Casimir bounds for spins 1 on a heptagonal bipyramid

All 9 sites have spin s = 1. H = Σ J Sᵢ·Sⱼ over 21 bonds:
J = 1 on the path 1–2–…–8, 1–7, 1–8, 1–9, 2–8, 2–9, 3–8, 3–9, 4–8, 4–9, 5–8, 5–9, 6–8, 6–9, 7–9
Bound E₀, the lowest of its 19,683 energies, by splitting H into solvable pieces.

Bounds are rounded outwards (lower ones down, upper ones up). Gaps, the slack and its shares come from the printed numbers.

If H is a sum of pieces, E₀ is at least the sum of their lowest eigenvalues. S(A) sums the spins on the sites A, so S(A)² = Σ s(s+1) + 2Σ Sᵢ·Sⱼ. Two such spins of sizes a and b, coupled to c (written a ⊗ b → c), have S(A)·S(B) = [c(c+1) − a(a+1) − b(b+1)]/2. Images are under the 28 symmetries generated by (2 7)(3 6)(4 5), (8 9) and (1 2 3 4 5 6 7).

Minimizing each bond, E₀ ≥ −21×1×(1 + 1) = −42. That would need S₈·S(1…7) = −7×2 = −14, below its minimum −8.

A star is a site with some of its neighbours. A linear program shares the couplings among stars:
  0.5 S₈·S(1…7) ≥ −0.5×1×(7 + 1) = −4; likewise S₉·S(1…7)
  0.5 S₁·S(2,7,8,9) ≥ −0.5×1×(4 + 1) = −2.5 [7 images]
Pairs in several pieces get their full J: 2×0.5 = 1 on 1–2, 1–8 (and pairs equivalent by symmetry). So E₀ ≥ −2×4 − 7×2.5 = −25.5. No weights do better: ⟨Sᵢ·Sⱼ⟩ = −19/14 on 1–2, 1–7, 2–3, 3–4, 4–5, 5–6, 6–7; −8/7 on 1–8, 1–9, 2–8, 2–9, 3–8, 3–9, 4–8, 4–9, 5–8, 5–9, 6–8, 6–9, 7–8, 7–9 obeys all such inequalities at this energy. But it makes S(1,2,8)² = 6 + 2×(−19/14 − 2×8/7) = −9/7, below its minimum 0.

Adding triangles:
  0.25 S(1,2,8)² ≥ 0 [14 images]
Pairs in several pieces get their full J: 2×0.5 = 1 on 1–2, 1–8 (and pairs equivalent by symmetry). Subtract the squares' s(s+1) terms, 10.5×2 = 21. So E₀ ≥ −21. Bicliques such as S(8,9)·S(1…7) gain nothing.

S(A)², S(B)² and S(A)·S(B) commute, so mixed pieces are solvable too, bonded or not:
  S₈·S(1…7) + (13/82) S(1…7)² is least at 1 ⊗ 3 → 2: (−4) + (13/82)×12 = −86/41 [2 images]
  −(15/82) S(1,2)·S(4,5,6) + (5/82) S(1,2)² + (5/82) S(4,5,6)² is least at 2 ⊗ 3 → 5: −(15/82)×6 + (5/82)×6 + (5/82)×12 = 0 [7 images]
  −(8/41) S₁·S(3,6) + (2/41) S(3,6)² is least at 1 ⊗ 2 → 3: −(8/41)×2 + (2/41)×6 = −4/41 [7 images]
Pairs in several pieces get their full J: 2×13/41 + 3×5/41 = 1 on 1–2; 2×13/41 + 5/41 − 2×15/82 − 2×8/41 = 0 on 1–3; 2×13/41 + 4/41 − 4×15/82 = 0 on 1–4 (and pairs equivalent by symmetry). Subtract the squares' s(s+1) terms, (413/82)×2 = 413/41. So E₀ ≥ −2×86/41 − 7×4/41 − 413/41 = −613/41.

Any state's mean energy bounds E₀ from above. A collinear state with 2, 3, 5, 7 down frustrates 1–8, 1–9, 2–3, 4–8, 4–9, 6–8, 6–9 and gives −14×1 + 7×1 = −7. In a coupled state Sᵢ acts as gᵢS(A) (projection theorem), with g = 1 at first. Joining A to B adds the energy K times the product S(A)·S(B), where K = Σ J gᵢgⱼ over the bonds between them:
  Align S(1,6) to 2: g = 1/2.
  Align S(2,4) to 2: g = 1/2.
  Align S(3,5) to 2: g = 1/2.
  Align S(8,9) to 2: g = 1/2.
  S(2,4) with S(3,5), 2 ⊗ 2 → 2: product (6 − 6 − 6)/2 = −3, K = 3×1×(1/2)×(1/2) = 0.75, energy −2.25; g scales by 1/2 and 1/2.
  S(1,6) with S₇, 2 ⊗ 1 → 1: product (2 − 6 − 2)/2 = −3, K = 2×1×(1/2) = 1, energy −3; g scales by (6 − 3)/2 = 3/2 and −1/2.
  S(1,6,7) with S(2,3,4,5), 1 ⊗ 2 → 3: product (12 − 2 − 6)/2 = 2, K = 2×1×(1/4)×(3/4) = 0.375, energy 0.75; g scales by (2 + 2)/12 = 1/3 and 2/3.
  S(1…7) with S(8,9), 3 ⊗ 2 → 1: product (2 − 12 − 6)/2 = −8, K = 4×1×(1/4)×(1/2) + 8×1×(1/6)×(1/2) + 2×1×(−1/6)×(1/2) = 1, energy −8.
So E₀ ≤ −2.25 − 3 + 0.75 − 8 = −12.5, with S = 1.

method | certified E₀ | relative gap to −13.528
21 bonds | ≥ −42.000 | 210%
+ 317 stars | ≥ −25.500 | 88%
+ 14 triangles | ≥ −21.000 | 55%
+ 141 bicliques | ≥ −21.000 | 55%
16 pieces as above | ≥ −14.952 | 11%
SDP, ⟨O†O⟩ ≥ 0 for O linear in the spins (5 moments, <0.1 s) | ≥ −19.979 | 48%
SDP, O quadratic (54 moments, <0.1 s) | ≥ −14.237 | 5.2%
collinear | ≤ −7.000 | 48%
coupled | ≤ −12.500 | 7.6%
diagonalization (blocks ≤ 750, 0.4 s) | −13.529 to −13.528 | 0

Uncertified ⟨Sᵢ·Sⱼ⟩, averaged over images, in one of the degenerate ground states (coupled state in brackets): −0.790 (−0.643) on 1–2, −0.571 (−0.571) on 1–8. The last split's slack, −13.528 + 14.952 = 1.424, divides among its pieces by how far their means in that state (from unrounded correlations) exceed their minima:
piece | mean | minimum | share with images
−(15/82) S(1,2)·S(4,5,6) + (5/82) S(1,2)² + (5/82) S(4,5,6)² | 0.1504 | 0 | 74%
−(8/41) S₁·S(3,6) + (2/41) S(3,6)² | −0.045 | −4/41 | 26%
S₈·S(1…7) + (13/82) S(1…7)² | −86/41 | −86/41 | 0%

Diagonalization finds S = 1 for the ground state. It puts other total spins, led by 0, above −13.392, so at least 0.136 higher.